A correlation in the Ising model with three-spin terms on the cubic net of linked octahedra

The infinite cubic net of linked octahedra has sites A to F in each cell (x,y,z). The bonds are A–B, A–C, A–D, A–E, A–F(0,0,−1), B–C, B–D, B–E(0,−1,0), B–F, C–D(−1,0,0), C–E, C–F, D–E, D–F, E–F and their translates, where a bare letter means cell 0. Each site has a spin + or −, and δᵢⱼ is 1 for equal spins and 0 otherwise. Likewise uᵢ = 1 marks a + spin, and tᵢⱼₖ = 1 three spins whose product is +. The Boltzmann weight has a factor (3/2)^δᵢⱼ for each bond and 3^(tᵢⱼₖ) for each triangle of bonds. Bound ⟨δᵢⱼ⟩ on sites D and E, averaged over the lattice's symmetries, in any periodic Gibbs state.

Bounds are rounded outwards (lower ones down, upper ones up), and the gaps between them come from the printed numbers.

Averaging over lattice symmetries keeps a state Gibbs. In a Gibbs state any finite set of free sites has Boltzmann probabilities given its boundary (the Dobrushin–Lanford–Ruelle equations), but the boundary's distribution is unknown. So any quantity's average lies between its least and greatest conditional mean, and terms that average to zero by symmetry may be added to it first. The tables give these conditional means, with one boundary state for each distinct row of means, and in each ⟨X⟩ is the wanted average.

Let site 0 = A be free, with the boundary 1 = B, 2 = C, 3 = D, 4 = E, 5 = F(0,0,−1). Take X = (δ₀₁ + δ₀₂ + δ₀₃ + δ₀₄)/4 and Y = (δ₁₂ + δ₁₃ + δ₂₄ + δ₃₄)/4. By symmetry ⟨X⟩ = ⟨Y⟩.
boundary | odds +:− | X | Y | X − (5/16)(X − Y) | X + (X − Y)
+++++ | 19683:32 | 0.9984 | 1 | 0.999 | 0.997
++++− | 2187:8 | 0.99636 | 1 | 0.997 | 0.993
+++−+ | 27:8 | 89/140 | 1/2 | 0.593 | 0.771
+++−− | 3:2 | 11/20 | 1/2 | 0.534 | 0.600
++−−+ | 3:2 | 1/2 | 1/2 | 0.500 | 0.500
+−−++ | 1:54 | 1/2 | 0 | 0.344 | 1
−−−−+ | 24:1 | 1/25 | 1 | 17/50 | −0.920
−−−−− | 32:3 | 3/35 | 1 | 0.371 | −0.829
X − (5/16)(X − Y) is least at −−−−+, so ⟨X⟩ ≥ 17/50. X + (X − Y) is greatest at +−−++, so ⟨X⟩ ≤ 1.

Using every such identity gives a linear program for the boundary states' probabilities. Each row below adds one set of free sites, which replaces any that it contains. Gaps are relative to |⟨δᵢⱼ⟩ − 1/2|, the distance from random states, which is 0.472 at the last row's midpoint.
region added | unknowns | ⟨δᵢⱼ⟩ ≥ | ⟨δᵢⱼ⟩ ≤ | gap | time
each single site | 12 | 0.499 | 0.991 | 104% | 0.01 s
A, B | 30 | 0.918 | 0.974 | 12% | 0.02 s
F(0,0,−1), A | 64 | 0.918 | 0.974 | 12% | 0.04 s
A, B, C | 54 | 0.918 | 0.974 | 12% | 0.04 s
A, B, E | 90 | 0.9671 | 0.9728 | 1.2% | 0.08 s
A, B, C, D | 64 | 0.9671 | 0.9728 | 1.2% | 0.04 s
A, B, C, D, E | 58 | 0.9671 | 0.9728 | 1.2% | 0.06 s
A, B, C, D, E, F | 44 | 0.9671 | 0.9728 | 1.2% | 0.04 s
A, B, C, D, E, F, A(0,0,1) | 110 | 0.9694 | 0.9728 | 0.72% | 0.4 s
A, B, C, D, E, F, A(0,0,1), B(0,0,1) | 640 | 0.9715 | 0.9728 | 0.28% | 21 s

In row 8, the range is [0.7249, 0.9753] from one region and its own symmetries alone, [0.9671, 0.9728] with identities between single sites and the same with those between pairs. With the weight (3/2)^(δᵢⱼ) changed to w^(δᵢⱼ), row 8 gives [0.6642, 0.6707] at w = 8/7, [0.8120, 0.8218] at w = 5/4, [0.9979, 0.9982] at w = 2 and [0.9998, 0.9999] at w = 3.